A Peierls distortion of the Hubbard model on the two-leg ladder at n = 1

Spin-½ electrons move on an infinite one-dimensional lattice with sites A, B, C and D in each cell. Each cell's bonds, with the far end's cell offset in brackets, are of two types:
  α (legs): A–C, B–D, C–A(1), D–B(1), with t = 1
  β (rungs): A–B, C–D, with t = 0.5
Each site has three bonds.

  H = −Σ_bonds t T_ij + Σ_sites (U/2) q_i²,

with T_ij = Σ_σ (c†_iσ c_jσ + h.c.) and q_i = n_i − 1. Here U = 4. There is n = 1 electron per site, and e is the ground-state energy per site. A static distortion multiplies t by 1 + u on A–C and B–D, and by 1 − u on C–A(1) and D–B(1), at an elastic cost Ku² per site, with |u| ≤ 1. For which K does the minimum of Φ = e(u) + Ku² provably lie at u ≠ 0, and where?

Bounds on e, Φ and |u| are rounded outwards (lower ones down, upper ones up), and the limits on K down. Gaps come from the printed numbers.

Lower bounds come from Anderson's argument. In a symmetry-averaged state equivalent terms have equal means, so one cell of H has the same mean as any cluster operator h with the same total coefficient for each type of term. That mean is at least the lowest level of h over all particle numbers. All sites are equivalent. At u ≠ 0 only the symmetries that keep the distortion count, so some types split. The coefficients are optimized on the sites A0 C0 D0 A1, and then on A0 B0 C0 D0 A1 B1 C1 D1, there with T_ij and S_i·S_j allowed on further pairs (S_i the spin at i), in 2 s a point. Sites are named by position, so B1 is site B of cell 1. Upper bounds are from matrix-product states of bond dimension up to 56. The gap between the two is given relative to the energy 0.597 that the undistorted trial state gains over uncorrelated sites, filled at random so as to minimize just the on-site terms. These have energy 0.

At u = 0, with sites numbered from 1 as listed, the coefficients on four sites round to
  h = −4(T_12 + T_24)/2 − T_23 + 0.97(q_1² + q_4²)/2 + 7.06 q_2² − 0.03 q_3².
With 0, 1, 2, … electrons the lowest levels are about 8.00, −0.22, −2.88, −3.178, −3.179, −3.178, −2.88, −0.22, 8.00. The proved minimum gives e ≥ −3.1787/4 ≥ −0.795.

At u = 0.5, the coefficients on four sites round to
  h = −3 T_12 − T_24 − T_23 + 2.05 q_1² + 5.95 q_2².
The levels are about 8.00, 0.22, −3.639, −3.686, −3.686, −3.686, −3.639, 0.22, 8.00. The proved minimum gives e ≥ −3.6857/4 ≥ −0.922.

The table's other lower bounds, including all those on 8 sites, come from separate certificates that are not shown. Unless stated otherwise, what follows uses the better lower bound in each row.
u | lower bound, 4 sites | lower bound, 8 sites | upper bound | gap
0 | −0.795 | −0.693 | −0.597 | 16%
0.1 | −0.799 | −0.700 | – | –
0.2 | −0.811 | −0.722 | −0.655 | 11%
0.3 | −0.836 | −0.757 | −0.708 | 8.2%
0.4 | −0.873 | −0.804 | −0.769 | 5.9%
0.5 | −0.922 | −0.860 | −0.836 | 4.0%
0.6 | −0.980 | −0.924 | −0.909 | 2.5%
0.8 | −1.120 | −1.071 | −1.067 | 0.67%
1 | −1.285 | −1.240 | – | –

The lattice distorts if some trial state has Φ below the lower bound at u = 0:
  u = 0.2: −0.655 is too high
  u = 0.3: (−0.693 + 0.708)/0.3² proves it for K < 0.166
  u = 0.4: (−0.693 + 0.769)/0.4² proves it for K < 0.475
  u = 0.5: (−0.693 + 0.836)/0.5² proves it for K < 0.572
  u = 0.6: (−0.693 + 0.909)/0.6² proves it for K < 0.600
  u = 0.8: (−0.693 + 1.067)/0.8² proves it for K < 0.584
So u ≠ 0 for every K < 0.600. The bound from four sites would reach K < 0.425. If the trial energy at u = 0 were exact, the limit would be 1.450.

A symmetry reverses u, and e is concave in u since H is linear in it. So between grid points e lies above the chords of the lower bounds. At K = 0.48 the best trial state has Φ ≤ −1.067 + 0.48 × 0.8² ≤ −0.759.
range of u | slope of the chord | Φ is at least | verdict
0 to 0.1 | −0.07 | −0.696 | excluded
0.1 to 0.2 | −0.22 | −0.703 | excluded
0.2 to 0.3 | −0.35 | −0.714 | excluded
0.3 to 0.4 | −0.47 | −0.728 | excluded
0.4 to 0.5 | −0.56 | −0.740 | excluded
0.5 to 0.6 | −0.64 | −0.752 | excluded
0.6 to 0.8 | −0.735 | −0.765 | possible
0.8 to 1 | −0.845 | −0.767 | possible
Solving for the crossings, and rounding outwards, leaves 0.65 ≤ |u| ≤ 1.

At K = 0.33, u = 0.8 gives Φ ≤ −0.855, which leaves 0.77 ≤ |u| ≤ 1. At K = 1, u = 0.3 gives Φ ≤ −0.618, which leaves |u| ≤ 0.49. At K = 3, u = 0 gives Φ ≤ −0.597, which leaves |u| ≤ 0.21.